Charge transfer with three strictly correlated electrons on 6 sites of a square lattice

A finite lattice model has three electrons, at most two per site. The sites are A (1,0), B (1,1), C (2,1), D (0,2), E (1,2), F (2,2):

    A
    B C
  D E F

The Coulomb pair energy 120/r is rounded to w = 120, 85, 60, 54 at squared distances r² = 1, 2, 4, 5. A pair on one site has w = 180. For 0 ≤ x ≤ 1 the mean occupations are ρ = A 0.35, B 1.05 − x, C 0.55, D x, E 0.6, F 0.45. A plan is a mixture of configurations (lists of occupied sites) with these means, and V(x) is the least mean repulsion of any plan.

The pair energies are
    A   B   C   D   E   F
A 180 120  85  54  60  54
B     180 120  85 120  85
C         180  54  85 120
D             180 120  60
E                 180 120
F                     180

Lower bounds. For a potential u on the sites, let c be the least of repulsion minus summed u over the 50 configurations. Averaging over a plan gives V(x) ≥ c + Σ u_i ρ_i(x), a line of slope u_D − u_B. Each u below is optimal at the stated x, and a configuration that attains c is in brackets.
1. At x = 0, u = (25, 120, 50, 0, 95, 50) has c = 300 − 240 = 60 (ABE) and Σuρ = 241.75 − 120x, so V ≥ 301.75 − 120x.
2. At x = 1, u = (0, 62, 25, 66, 132, 66) has c = 234 − 198 = 36 (ADE) and Σuρ = 187.75 + 4x, so V ≥ 223.75 + 4x.
3. Lines 1 and 2 cross at x ≈ 0.63, where u = (0, 87, 50, 29, 120, 54) has c = 230 − 170 = 60 (ACE) and Σuρ = 215.15 − 58x, so V ≥ 275.15 − 58x.
4. Lines 1 and 3 cross at x ≈ 0.43, where u = (0, 95, 50, 25, 120, 50) has c = 230 − 170 = 60 (ACE) and Σuρ = 221.75 − 70x, so V ≥ 281.75 − 70x.
5. Lines 2 and 3 cross at x ≈ 0.83, where u = (0, 62, 25, 29, 95, 29) has c = 230 − 120 = 110 (ACE) and Σuρ = 148.9 − 33x, so V ≥ 258.9 − 33x.
6. Lines 3 and 4 cross at x = 0.55, where u = (0, 95, 50, 29, 120, 46) has c = 230 − 170 = 60 (ACE) and Σuρ = 219.95 − 66x, so V ≥ 279.95 − 66x.

Upper bounds. At both ends, and wherever the highest line changes, a plan attains it:
x = 0: 0.4 BBF + 0.35 ACE + 0.2 BCE + 0.05 BEF costs 0.4·350 + 0.35·230 + 0.2·325 + 0.05·325 = 301.75.
Lines 1 and 4, x = 20/50 = 0.4: 0.4 BDF + 0.35 ACE + 0.2 BCE + 0.05 BEF costs 0.4·230 + 0.35·230 + 0.2·325 + 0.05·325 = 253.75.
Lines 4 and 6, x = 1.8/4 = 0.45: 0.45 BDF + 0.35 ACE + 0.15 BCE + 0.05 CEE costs 0.45·230 + 0.35·230 + 0.15·325 + 0.05·350 = 250.25.
Lines 6 and 3, x = 4.8/8 = 0.6: 0.45 BDF + 0.35 ACE + 0.15 CDE + 0.05 CEE costs 0.45·230 + 0.35·230 + 0.15·259 + 0.05·350 = 240.35.
Lines 3 and 5, x = 16.25/25 = 0.65: 0.4 BDF + 0.3 ACE + 0.25 CDE + 0.05 AEF costs 0.4·230 + 0.3·230 + 0.25·259 + 0.05·234 = 237.45.
Lines 5 and 2, x = 35.15/37 = 0.95: 0.55 CDE + 0.3 ADF + 0.1 BDF + 0.05 AEF costs 0.55·259 + 0.3·168 + 0.1·230 + 0.05·234 = 227.55.
x = 1: 0.55 CDE + 0.35 ADF + 0.05 BDF + 0.05 DEF costs 0.55·259 + 0.35·168 + 0.05·230 + 0.05·300 = 227.75.
Mixing neighbouring plans attains it in between, so V is exact throughout. Its greatest sag below its end-to-end chord is 18.4, and relative to that the largest gap was 67% with 2 lines, 24% with 3 or 4 and 2.2% with 5.

At a kink two potentials are optimal, so their difference stops a combination of counts n from fluctuating:
x | slope | in every optimal plan
0.4 | −120 → −70 | 2n(DE) + n(CF) = 3
0.45 | −70 → −66 | n(D) − n(F) = 0
0.6 | −66 → −58 | n(F) − n(B) = 0
0.65 | −58 → −33 | n(AD) = 1
0.95 | −33 → 4 | n(DEF) = 2
For any bias b between −120 and −70, V(x) − bx is least at x = 0.4.